Quantum bond vibrations in an acyclic C₁₄H₁₆ skeleton

In a Su–Schrieffer–Heeger model without Coulomb terms, 14 π electrons in all, each of spin ½, move on 14 carbon atoms, bonded along 1–2–3–4–5–6–7–8, 4–13–14, 5–11–12, 6–9–10. The one-electron matrix h has −t on each of the 13 bonds, and each t is the coordinate of its own untruncated oscillator, with the potential (t − 1)²/κ and the quantum ω. In units of an unstrained bond's hopping, κ = 0.5 and ω = 0.2. Enclose the ground energy E, counted from the free oscillators' zero-point energy.

Bounds are rounded outwards (lower ones down, upper ones up), and both terms of a bond's energy are rounded so as to lower it. The tables' gaps come from the printed numbers.

At t = 1, det(x + h) = (x − 1)(x + 1)(x¹² − 12x¹⁰ + 51x⁸ − 95x⁶ + 76x⁴ − 20x² + 1). The occupied Hückel levels are −2.270, −1.770, −1.357, −1.203, −1.000, −0.600, −0.254, which give −16.908. A Lewis structure that doubles 1–2, 3–4, 5–6, 7–8, 9–10, 11–12, 13–14, at t = 1.5, gives E ≤ −7·2.5 = −17.5.

At any geometry the electrons' energy is at least −tr|X|, with X = h − μ, and tr|X| ≤ tr(A + XA⁻¹X)/2 for every matrix A > 0. That is quadratic in the t's, so H lies above a set of softened harmonic oscillators. For μ = 0 and a diagonal A, each atom adds −A/2. A bond gains −ct², with c the mean of 1/A on its two atoms, and its ground energy is −c/(1 − κc) + (ω/2)(√(1 − κc) − 1).
A = 1.9, as in McClelland's bound, gives E ≥ −14·0.95 − 13(0.7143 + 0.0142) = −22.7705. Better, take A = 1.4 on the five atoms with one bond, 2 on the six atoms with two bonds and 2.3 on the three atoms with three bonds:
five bonds of type 1–2: c = 17/28, 1 − κc = 39/56, energy −0.8718 − 0.0166
one bond of type 2–2: c = 1/2, 1 − κc = 3/4, energy −0.6667 − 0.0134
five bonds of type 2–3: c = 43/92, 1 − κc = 141/184, energy −0.61 − 0.0125
two bonds of type 3–3: c = 10/23, 1 − κc = 18/23, energy −0.5556 − 0.0116
So E ≥ −(5·1.4 + 6·2 + 3·2.3)/2 − 5·0.8884 − 1·0.6801 − 5·0.6225 − 2·0.5672 = −22.319.

From above, relaxing the bonds to t = 1 + κp, with p the bond order, moves the levels to −2.89, −2.31, −1.82, −1.67, −1.45, −0.93, −0.44, at an elastic cost of 3.085. From the unrounded levels, that determinant gives E ≤ −19.944, and mixing in states with one phonon and one electron–hole pair gives E ≤ −19.997 (30 ms). The unrounded levels' HOMO–LUMO gap goes from 0.508 to 0.880. The tables give upper minus lower bound relative to the upper bound's gain over Hückel, here 3.089. The choice A = |X|, with μ at the Fermi level, makes the inequality exact at one geometry. At the relaxed one its diagonal is 1.28, 1.83, 1.59, 1.98, 1.92, 1.91, 1.80, 1.32, 1.80, 1.32, 1.80, 1.33, 1.79, 1.35. The first two rows are worked above, and each later bound is a separate certificate with a full matrix A.
A | E ≥ | gap
a number | −22.7705 | 90%
by number of bonds | −22.319 | 75%
|X| with every t ≈ 1.32 | −20.639 | 21%
|X| at the relaxed geometry | −20.253 | 8.3%
optimized (20 ms) | −20.242 | 7.9%

At the relaxed geometry the comparison potential touches the true one and is convex, so for classical nuclei that geometry is the global minimum (to 10⁻⁶ in energy). The optimized A leaves frequencies of 0.66, 0.69, 0.70, 0.71, 0.72, 0.74, 0.77, 0.82, 0.85, 0.85, 0.86, 0.87, 0.88 times ω. Against the determinant it loses 0.298, 3.0% of that in the potential's minimum and 97.0% in zero-point energy, while the phonon admixture gains 0.053. Uncertified:
bonds | Hückel p | relaxed t | mean t in the lower bound
1–2 | 0.85 | 1.44 | 1.43
2–3 | 0.52 | 1.22 | 1.23
3–4 | 0.69 | 1.38 | 1.36
4–5 | 0.45 | 1.21 | 1.21
4–13 | 0.43 | 1.19 | 1.19
5–6 | 0.63 | 1.35 | 1.33
5–11 | 0.45 | 1.20 | 1.20
6–7, 6–9 | 0.46 | 1.20 | 1.21
7–8, 9–10 | 0.88 | 1.45 | 1.44
11–12 | 0.88 | 1.46 | 1.45
13–14 | 0.89 | 1.46 | 1.45

one change | range of relaxed t | E ≥, relaxed A | E ≥, optimized A | E ≤ | gap
ω = 0.03 | as above | −19.991 | −19.991 | −19.953 | 1.2%
ω = 0.3 | as above | −20.406 | −20.385 | −20.021 | 12%
ω = 0.5 | as above | −20.714 | −20.659 | −20.062 | 19%
ω = 1 | as above | −21.482 | −21.301 | −20.146 | 36%
κ = 0.1 | 1.04 to 1.09 | −17.583 | −17.582 | −17.521 | 10%
κ = 0.2 | 1.08 to 1.18 | −18.254 | −18.251 | −18.136 | 9.4%
κ = 0.3 | 1.12 to 1.27 | −18.922 | −18.917 | −18.754 | 8.8%
κ = 1.2 | 1.37 to 2.14 | −24.894 | −24.878 | −24.437 | 5.9%
κ = 1.5 | 1.43 to 2.43 | −26.892 | −26.875 | −26.381 | 5.2%